Is there a gap in the truncated ν = 1/3 Haldane pseudopotential on a thin cylinder?

Spinless fermions fill an infinite row of Landau orbitals, at any filling, with H = Σ(nᵢnᵢ₊₂ + κqᵢ†qᵢ), qᵢ = cᵢ₊₁cᵢ₊₂ − λcᵢcᵢ₊₃, κ = 1/4 and λ = 2. Each nᵢnᵢ₊₂ is shared equally by the two four-site terms that contain it. In occupation numbers H = Σhᵢ, where hᵢ acts on 4 consecutive sites as (5/4)P₁ + (1/2)P₂ + (3/4)P₃ + (3/2)P₄ + (9/4)P₅, with orthogonal projectors on
P₁: |0110⟩ − 2|1001⟩
P₂: the span of |0101⟩, |1010⟩
P₃: the span of |0111⟩, |1110⟩
P₄: the span of |1011⟩, |1101⟩
P₅: |1111⟩
Bound Δ, the infimum of the positive spectrum over all finite defects and domain walls between zero-energy states.

All bounds are rounded outwards (lower ones down, upper ones up).

The moves conserve the count N(1). Up to period 3, the repeating pattern on which no term acts is 0.

Upper bounds. H maps a finite defect in such patterns only to other shapes and positions of it, and any positive level among these is at least Δ. A search of hundreds of defects for low levels gave these examples:
- …000 100011 000…, …000 1001001 000… and …000 110001 000… form a closed class, which stays in place. On it 4H = [[1,−2,0], [−2,8,−2], [0,−2,1]]. Here there is 1 zero mode, and the next level is 1/4.
- …000 11000011 000…, …000 100100011 000…, …000 110001001 000…, …000 1001001001 000… and …000 1000110001 000… form a closed class, which stays in place. On it 4H = [[2,−2,−2,0,0], [−2,5,0,−2,0], [−2,0,5,−2,0], [0,−2,−2,12,−2], [0,0,0,−2,1]]. Here there is 1 zero mode, and the next level is at most 0.1840, a root of 32x³ − 160x² + 186x − 29.
- …000 11000100011 000… belongs to a closed class of 8 shapes, which stays in place. Here there is 1 zero mode, and the next level is at most 0.1530, a root of 32x³ − 128x² + 130x − 17.

On 5 sites, h₁+h₂ splits the strings on which it acts into connected classes:
00101 (and 1 more with this spectrum): 1/2
00110 01001 (and 1 more with this spectrum): [[1,−2], [−2,4]]/4, eigenvalues 0, 5/4
00111 (and 1 more with this spectrum): 3/4
01010 (and 1 more with this spectrum): 1
01011 (and 1 more with this spectrum): 2
01101 10011 (and 1 more with this spectrum): [[7,−2], [−2,4]]/4, eigenvalues 3/4, 2
01110: 3/2
01111 (and 2 more with this spectrum): 3
10111 (and 1 more with this spectrum): 9/4
11111: 9/2

On 7 sites, h₁+h₂+h₃+h₄ has these lowest classes:
0000101 (and 3 more with this spectrum): 1/2
0000110 0001001 (and 3 more with this spectrum): [[1,−2], [−2,4]]/4, eigenvalues 0, 5/4
0000111 (and 3 more with this spectrum): 3/4
0001010 (and 2 more with this spectrum): 1
0001101 0010011 (and 1 more with this spectrum): [[7,−2], [−2,4]]/4, eigenvalues 3/4, 2
0001110 (and 4 more with this spectrum): 3/2
0010110 0011001 0100101 (and 1 more with this spectrum): [[9,−2,0], [−2,5,−2], [0,−2,6]]/4, eigenvalues 3/4, 7/4, 5/2
0011010 0100110 0101001 (and 1 more with this spectrum): [[9,−2,0], [−2,5,−2], [0,−2,8]]/4, characteristic polynomial 16x³ − 88x² + 149x − 73, eigenvalues 0.853, 2.10, 2.55
0101101 0110011 1001011 (and 1 more with this spectrum): [[15,−2,0], [−2,5,−2], [0,−2,12]]/4, characteristic polynomial 16x³ − 128x² + 307x − 198, eigenvalues 1.03, 3.11, 3.86
0110001 1000110 1001001: [[1,0,−2], [0,1,−2], [−2,−2,8]]/4, eigenvalues 0, 1/4, 9/4
0110101 1001101 1010011 (and 1 more with this spectrum): [[11,−2,0], [−2,11,−2], [0,−2,6]]/4, characteristic polynomial 32x³ − 224x² + 490x − 329, eigenvalues 1.30, 2.37, 3.32

Lower bounds. Let εₘ be the least nonzero level of m consecutive terms with open ends. Terms more than 3 apart commute, so their products are ≥ 0, and ‖h‖ ≤ 9/4. Squaring the block and adding its translates, as Knabe did, then gives Δ ≥ (mεₘ − 3² × 9/4)/(m − 3), which no length below makes positive. A semidefinite program also looks for a γ for which H² − γH splits into positive m-term pieces and positive distant products, so Δ ≥ γ.
m | largest matrix | εₘ ≥ | in the class of | unknowns in the program | γ | seconds
4 | 3 | 1/4 | 0110001 | 58 | fails (≈ −0.75) | 0.06
5 | 6 | 0.1064 | 01100011 | 138 | fails (≈ −0.75) | 0.1
6 | 6 | 0.1064 | 001100011 | 327 | fails (≈ −0.75) | 0.2
7 | 10 | 0.1064 | 0001100011 | 760 | fails (≈ −0.047) | 0.7
8 | 10 | 0.1064 | 00001100011 | 1756 | fails (≈ −0.047) | 2
9 | 20 | 0.1064 | 000001100011 | 4051 | fails (≈ −0.047) | 14

So Δ ≤ 0.1530, and none of these lower bounds is positive.